E⊗e Jahn–Teller model with spin–orbit splitting and split frequencies: lowest level of a sector

A doublet (σz = ±1, σ₊ = σ₋† = |↑⟩⟨↓|) couples to the two circular components a and b of an untruncated vibration. In units of a's quantum,
H = a†a + 0.75b†b + 1.5σz + (aσ₊ + a†σ₋) + (b†σ₊ + bσ₋).
Enclose the lowest energy E among the states that H connects to |0,0,↑⟩ (no quanta in a, none in b).

Bounds are rounded outwards (lower ones down, upper ones up). Gaps, misses and percentage errors come from the printed numbers.

bσ₋ annihilates |0,0,↑⟩, and a†σ₋ and b†σ₊ alternately generate |0,0,↑⟩, |1,0,↓⟩, |1,1,↑⟩, |2,1,↓⟩, |2,2,↑⟩, …. In this chain d(n) = ⟨n|H|n⟩ and β(n) = ⟨n−1|H|n⟩², counting sites from 0.
|j,j,↑⟩: d(2j) = j + 0.75j + 1.5 = 1.75j + 1.5, β(2j) = j.
|j+1,j,↓⟩: d(2j+1) = (j+1) + 0.75j − 1.5 = 1.75j − 0.5, β(2j+1) = j+1.
Thus d = 1.5, −0.5, 3.25, 1.25, 5, 3, 6.75, 4.75, … and β = 0, 1, 1, 2, 2, 3, 3, 4, ….

For any weight q > 0, a link can lower the energy by at most qψ(n)² + (β/q)ψ(n−1)², by a completed square. So H ≥ diag R, with R(n) = d(n) − q(n) − β(n+1)/q(n+1) and q(0) = 0. The weights q(2j) = 1.6j and q(2j+1) = 0.4(j+1) give
R(2j) = 1.75j + 1.5 − 1.6j − 2.5 = 0.15j − 1,
R(2j+1) = 1.75j − 0.5 − 0.4(j+1) − 0.625 = 1.35j − 1.525.
So R = −1, −1.525, −0.85, −0.175, −0.7, … and E ≥ R(1) = −1.525.

Now keep sites 0 to 5 exact. For the tail, q(2j) = 1.6j and q(2j+1) = 0.8(j+1) give
R(2j) = 1.75j + 1.5 − 1.6j − 1.25 = 0.15j + 0.25,
R(2j+1) = 1.75j − 0.5 − 0.8(j+1) − 0.625 = 0.95j − 1.925.
Beyond site 5, R(n) ≥ R(6) = 0.7 ≥ x = −1.167, so there the pivots of H − x, eliminated inwards by p(n) = d(n) − x − β(n+1)/p(n+1), are at least q(n). From q(6) = 4.8, rounding down:
p(5): 4.167 − 3/4.8 → 3.542
p(4): 6.167 − 3/3.542 → 5.32
p(3): 2.417 − 2/5.32 → 2.041
p(2): 4.417 − 2/2.041 → 3.437
p(1): 0.667 − 1/3.437 → 0.376
p(0): 2.667 − 1/0.376 → 0.007
All are positive, so E ≥ −1.167. The state ψ = (19, −50, 15, −10, 3, −1) has Σψ² = 3196 and Σdψ² = 541.5 − 1250 + 731.25 + 125 + 45 + 3 = 195.75, and the links subtract 2(950√1 + 750√1 + 150√2 + 30√2 + 3√3) ≥ 3919.5, so ⟨H⟩ ≤ (195.75 − 3919.5)/3196 ≤ −1.165.

The coupling lowers the level by S = d(1) − E ≈ 0.666. Each row is a separate certificate, whose pivots keep more digits than the worked ones.
last site kept | lower (pivots) | upper (chain cut there) | gap/S | time
1 | −1.47 | −0.91 | 0.84 | 3 ms
2 | −1.187 | −1.112 | 0.11 | 3 ms
4 | −1.1672 | −1.1645 | 0.0041 | 3 ms
5 | −1.16613 | −1.16584 | 4.4e-4 | 3 ms
7 | −1.1660249 | −1.1660226 | 3.5e-6 | 3 ms
9 | −1.166024130 | −1.166024118 | 1.8e-8 | 3 ms

The bound −1.525 misses by 54% of S, of which 42% is ⟨R⟩ − R(1) and 58% the dropped squares. Uncertified, ⟨a†a⟩ ≈ 0.924, ⟨b†b⟩ ≈ 0.104 and ⟨σz⟩ ≈ −0.640.

Second-order perturbation theory about site 1 gives −0.5 − 1/2 − 1/3.75 ≈ −1.267, which is too low by 15% of S.

With the couplings scaled by λ, new round weights, and the miss and S taken from each row's upper bound:
λ | bound from the least R | E | its miss/S
0.25 | −0.6000 | [−0.5473, −0.5472] | 112%
0.5 | −0.825 | [−0.683, −0.682] | 79%
1.5 | −2.600 | [−1.882, −1.881] | 52%
2 | −3.800 | [−2.838, −2.837] | 41%
3 | −7.33 | [−5.61, −5.60] | 34%